Density-matrix bounds for nitric acid (HNO₃) as the N–O2 bond stretches, (8e, 7o)

The model geometry is planar Cs, with these bond lengths in Å: N–O1 1.38; N–O2 1.19; N–O3 1.20; O1–H 0.97. Angles: O2–N–O1 114°, O3–N–O1 116°, H–O1–N 104°. Dihedral: O2–N–O1–H 180°. From there N–O2 is set to r = 1, 1.19, 1.4, 1.7, 2, 2.4 and 3 Å, the pieces moving rigidly. At each point H is the Coulomb Hamiltonian of 8 electrons in the 7 natural orbitals of a ¹A′ CASSCF/cc-pVDZ solution, with 12 inner orbitals (11 a′, 1 a″) kept full. This finite model is defined by its integrals in double precision, and its lower bounds say nothing about the continuum.

Orbitals at 1.19 Å (Cs labels; main atomic weights):
1 (a′): σ(N–O2, N–O3); O2 2p 29%, N 2s 27%, O3 2p 26%
2 (a″): π(N–O2, N–O3); N 2p 52%, O3 2p 29%
3 (a′): σ(N–O2, N–O3); N 2p 38%, O3 2p 31%
4 (a″): nonbonding π; O2 2p 53%, O3 2p 45%
5 (a″): π*(N–O2, N–O3); N 2p 44%, O2 2p 27%
6 (a′): σ*(N–O2, N–O3); N 2s 37%, O3 2p 21%, O2 2p 19%
7 (a′): σ*(N–O2, N–O3); N 2p 42%, O2 2p 18%, O3 2p 16%

E(r) is H's lowest singlet eigenvalue, in millihartree (mEh) from −279.467 hartree. The correlation energy will mean its depth below the restricted Hartree–Fock solution of H that is reached from Φ, the closed-shell determinant of these orbitals with most weight in that state. How do the lower bounds hold up along this path, and do MP2 or coupled cluster fall below them?

Energy bounds are rounded outwards (lower ones down, upper ones up), and MP2, CCSD and CCSD(T) energies towards E. The bounds' gaps, and the percentages that follow, come from the printed numbers.

⟨H⟩ is linear in the one- and two-electron density matrices (the moments), so its minimum under conditions that every state obeys is a lower bound, here certified in interval arithmetic. The minimizing moments are called the optimum. With annihilators a, occupations n = a†a and their total N, ⟨B†B⟩ ≥ 0 for any linear combination B of monomials aa (D), a†a† (Q) or a†a (G). For aaa (T1) or a†aa (T2), the three-electron terms cancel in ⟨B†B + BB†⟩ ≥ 0. The moments are spin-invariant, and obey the sum rules ⟨X(N − 8)⟩ = ⟨XS_z⟩ = 0 for X = 1 or a†a.

Full CI gives the trial state Ψ (¹A′), which is numerically exact, so the gaps below are the lower bounds' own slack.
r | natural occupations | weight of Φ | correlation energy | E ≤
1 Å | 1.99 1.98 1.97 1.96 0.06 0.03 0.01 | 0.95 | 105 | −37.886
1.19 Å | 1.98 1.97 1.97 1.93 0.09 0.03 0.02 | 0.93 | 133 | −135.338
1.4 Å | 1.98 1.96 1.95 1.91 0.13 0.06 0.02 | 0.90 | 156 | −104.463
1.7 Å | 1.98 1.94 1.91 1.91 0.14 0.09 0.03 | 0.88 | 145 | −31.21
2 Å | 1.98 1.96 1.92 1.83 0.18 0.11 0.03 | 0.85 | 118 | 12.785
2.4 Å | 1.99 1.97 1.92 1.33 0.67 0.09 0.03 | 0.63 | 126 | 15.135
3 Å | 1.99 1.97 1.92 1.06 0.94 0.08 0.03 | 0.50 | 135 | 11.831

Lower bounds, with each gap as a share of the correlation energy:
r | DQ | DQG | DQG+T1 | DQG+T1+T2
1 Å | −325 (273%) | −45.58 (7.3%) | −40.44 (2.4%) | −38.231 (0.33%)
1.19 Å | −519 (288%) | −146.18 (8.2%) | −139.44 (3.1%) | −135.998 (0.50%)
1.4 Å | −602 (319%) | −119.58 (9.7%) | −111.04 (4.2%) | −105.943 (0.95%)
1.7 Å | −724 (478%) | −53.7 (16%) | −41.52 (7.1%) | −33.96 (1.9%)
2 Å | −874 (752%) | −8.4 (18%) | 3.65 (7.7%) | 11.593 (1.0%)
2.4 Å | −933 (752%) | 7.77 (5.8%) | 12.10 (2.4%) | 14.749 (0.31%)
3 Å | −991 (743%) | 6.37 (4.0%) | 9.71 (1.6%) | 11.622 (0.15%)
mean seconds | 0.05 | 0.1 | 0.2 | 1.5

Next is the DQG optimum, uncertified. An eigenvalue is the least value of a condition's mean square over B with coefficients of norm 1 (– if above −10⁻⁵). At 2 Å, 2.4 Å and 3 Å another singlet is so close that the optimum may resemble a mixture of states.
r | DQG gap | largest difference from Ψ's occupations | T1 eigenvalue | T2 eigenvalue | gap closed by T1
1 Å | 7.694 | 0.0078 | −0.0031 | −0.0043 | 67%
1.19 Å | 10.842 | 0.013 | −0.0055 | −0.0068 | 62%
1.4 Å | 15.117 | 0.019 | −0.0093 | −0.013 | 56%
1.7 Å | 22.49 | 0.044 | −0.020 | −0.030 | 54%
2 Å | 21.185 | 0.078 | −0.027 | −0.038 | 57%
2.4 Å | 7.365 | 0.012 | −0.0093 | −0.015 | 59%
3 Å | 5.461 | 0.017 | −0.010 | −0.022 | 61%

At 1.19 Å, Ψ has the leading weights |2222000⟩ 0.929, |2220200⟩ 0.027, |2211110⟩ 0.0090 (digits are occupations of that point's natural orbitals, in order). The DQG optimum violates T2, for example on orbitals 2 [π(N–O2, N–O3)], 3 [σ(N–O2, N–O3)], 4 [nonbonding π], 5 [π*(N–O2, N–O3)] and 6, 7 [σ*(N–O2, N–O3)]. Take B₁ = a†₅↓a₇↑a₆↑, B₂ = a†₂↓a₆↑a₃↑ and B₃ = a†₄↓a₇↑a₃↑ (braces are anticommutators).
rounded mean of | Ψ | DQG
{B₁†, B₁} = (1−n₅↓)n₆↑n₇↑ + n₅↓(1−n₆↑)(1−n₇↑) = n₅↓ − n₅↓n₆↑ − n₅↓n₇↑ + n₆↑n₇↑ | 0.0374 | 0.0414
{B₂†, B₂} = (1−n₂↓)n₃↑n₆↑ + n₂↓(1−n₃↑)(1−n₆↑) | 0.0077 | 0.0072
{B₃†, B₃} = n₃↑(1−n₄↓)n₇↑ + (1−n₃↑)n₄↓(1−n₇↑) | 0.0056 | 0.0024
{B₁†, B₂} = −[n₆↑ + (1−n₆↑)]a†₂↓a†₇↑a₅↓a₃↑ = −a†₂↓a†₇↑a₅↓a₃↑ | −0.0055 | −0.0070
{B₁†, B₃} = [n₇↑ + (1−n₇↑)]a†₄↓a†₆↑a₅↓a₃↑ = a†₄↓a†₆↑a₅↓a₃↑ | −0.0090 | −0.0110
{B₂†, B₃} = −[n₃↑ + (1−n₃↑)]a†₄↓a†₆↑a₇↑a₂↓ = −a†₄↓a†₆↑a₇↑a₂↓ | −0.0016 | −0.0026
For B = B₁ + B₂ + 2B₃, the last column gives ⟨B†B + BB†⟩ = 0.0414 + 0.0072 + 4×0.0024 − 2×0.0070 − 4×0.0110 − 4×0.0026 = −0.0102, against 0.0141 in Ψ. Alone, this 3×3 block gives E ≥ −145.87, closing 2.9% of the gap.

That optimum also violates T1, for example on orbitals 3 [σ(N–O2, N–O3)] and 6, 7 [σ*(N–O2, N–O3)]. For B = a₇↑a₆↑a₃↑, {B†, B} = n₃↑n₆↑n₇↑ + (1−n₃↑)(1−n₆↑)(1−n₇↑) = 1 − n₃↑ − n₆↑ − n₇↑ + n₃↑n₆↑ + n₃↑n₇↑ + n₆↑n₇↑ has the mean 0.0002 in Ψ, but −0.0013 in that optimum. Alone, this inequality gives E ≥ −146.02, closing 1.5% of the gap.

At 1.7 Å, where the DQG gap is largest in mEh, Ψ has the leading weights |2222000⟩ 0.878, |2211110⟩ 0.021, |2202200⟩ 0.020. The DQG optimum violates T1, for example on orbitals 2 [π(N–O2, N–O3)], 3 [nonbonding π] and 5 [π*(N–O2, N–O3)]. Take B₁ = a₃↓a₃↑a₂↑, B₂ = a₅↓a₃↑a₂↑ and B₃ = a₅↓a₅↑a₂↑.
rounded mean of | Ψ | DQG
{B₁†, B₁} = n₂↑n₃↑n₃↓ + (1−n₂↑)(1−n₃↑)(1−n₃↓) = 1 − n₂↑ − n₃↑ − n₃↓ + n₂↑n₃↑ + n₂↑n₃↓ + n₃↑n₃↓ | 0.915 | 0.898
{B₂†, B₂} = n₂↑n₃↑n₅↓ + (1−n₂↑)(1−n₃↑)(1−n₅↓) | 0.026 | 0.032
{B₃†, B₃} = n₂↑n₅↑n₅↓ + (1−n₂↑)(1−n₅↑)(1−n₅↓) | 0.030 | 0.025
{B₁†, B₂} = [n₂↑n₃↑ − (1−n₂↑)(1−n₃↑)]a†₃↓a₅↓ = −(1 − n₂↑ − n₃↑)a†₃↓a₅↓ | 0.007 | 0.018
{B₁†, B₃} = [n₂↑ + (1−n₂↑)]a†₃↑a†₃↓a₅↓a₅↑ = a†₃↑a†₃↓a₅↓a₅↑ | −0.138 | −0.151
{B₂†, B₃} = [n₂↑n₅↓ − (1−n₂↑)(1−n₅↓)]a†₃↑a₅↑ = −(1 − n₂↑ − n₅↓)a†₃↑a₅↑ | −0.008 | −0.017
For B = B₁ + 2B₂ + 5B₃, the last column gives ⟨B†B + BB†⟩ = 0.898 + 4×0.032 + 25×0.025 + 4×0.018 − 10×0.151 − 20×0.017 = −0.127, against 0.257 in Ψ. Alone, this 3×3 block gains next to nothing.

That optimum also violates T2, for example on orbitals 3 [nonbonding π], 4 [σ(N–O2)] and 5 [π*(N–O2, N–O3)]. Take B₁ = a†₃↓a₅↑a₄↓ and B₂ = a†₄↑a₅↑a₃↑.
rounded mean of | Ψ | DQG
{B₁†, B₁} = (1−n₃↓)n₄↓n₅↑ + n₃↓(1−n₄↓)(1−n₅↑) = n₃↓ − n₃↓n₄↓ − n₃↓n₅↑ + n₄↓n₅↑ | 0.046 | 0.046
{B₂†, B₂} = n₃↑(1−n₄↑)n₅↑ + (1−n₃↑)n₄↑(1−n₅↑) | 0.009 | 0.000
{B₁†, B₂} = [n₅↑ + (1−n₅↑)]a†₄↑a†₄↓a₃↓a₃↑ = a†₄↑a†₄↓a₃↓a₃↑ | 0.009 | 0.017
In the last column B₂ has a mean square of about zero, which by Cauchy–Schwarz leaves no room for such a cross term. For B = B₁ − 2B₂, ⟨B†B + BB†⟩ = 0.046 + 4×0.000 − 4×0.017 = −0.022, against 0.046 in Ψ. Alone, this 2×2 block gains next to nothing.

At 3 Å, Ψ has the leading weights |2222000⟩ 0.501, |2220200⟩ 0.443, |2202020⟩ 0.017. The DQG optimum violates T1, for example on orbitals 2 [σ(N–O3)], 5 [O2 2p] and 7 [σ*(N–O3)]. For B = a₇↑a₅↓a₂↑, {B†, B} = n₂↑n₅↓n₇↑ + (1−n₂↑)(1−n₅↓)(1−n₇↑) = 1 − n₂↑ − n₅↓ − n₇↑ + n₂↑n₅↓ + n₂↑n₇↑ + n₅↓n₇↑ has the mean 0.001 in Ψ, but −0.004 in that optimum. Alone, this inequality gains next to nothing.

MP2, CCSD (iterated from the CISD amplitudes) and CCSD(T) are floating-point values for the same H, on the restricted Hartree–Fock solution that Φ relaxes to.
r | HOMO–LUMO gap (hartree) | MP2 | CCSD | CCSD(T)
1 Å | 0.78 | −20.0 | −35.6 | −37.35
1.19 Å | 0.66 | −114.2 | −131.1 | −134.23
1.4 Å | 0.58 | −75.8 | −97.3 | −102.50
1.7 Å | 0.58 | 9.2 | −25.1 | −28.6
2 Å | 0.63 | 43.1 | 15.1 | 13.77
2.4 Å | 0.62 | 58.1 | 16.40 | 15.63
3 Å | 0.61 | 64.5 | 12.86 | 12.34
All the values shown lie above the upper bounds, and so above E.

One point's lower bound and another's upper bound enclose E(3 Å) − E(1.19 Å), which the trial energies put at 147.169.
conditions | at least | at most | width over that
DQG | 6.37 − (−135.338) = 141.708 | 11.831 − (−146.18) = 158.011 | 11%
DQG+T1 | 9.71 − (−135.338) = 145.048 | 11.831 − (−139.44) = 151.271 | 4.2%
DQG+T1+T2 | 11.622 − (−135.338) = 146.96 | 11.831 − (−135.998) = 147.829 | 0.59%
DQG proves that 1.19 Å is the lowest of these points in this orbital space, whereas DQ cannot rule out 1 Å, 1.4 Å, 1.7 Å, 2 Å, 2.4 Å or 3 Å.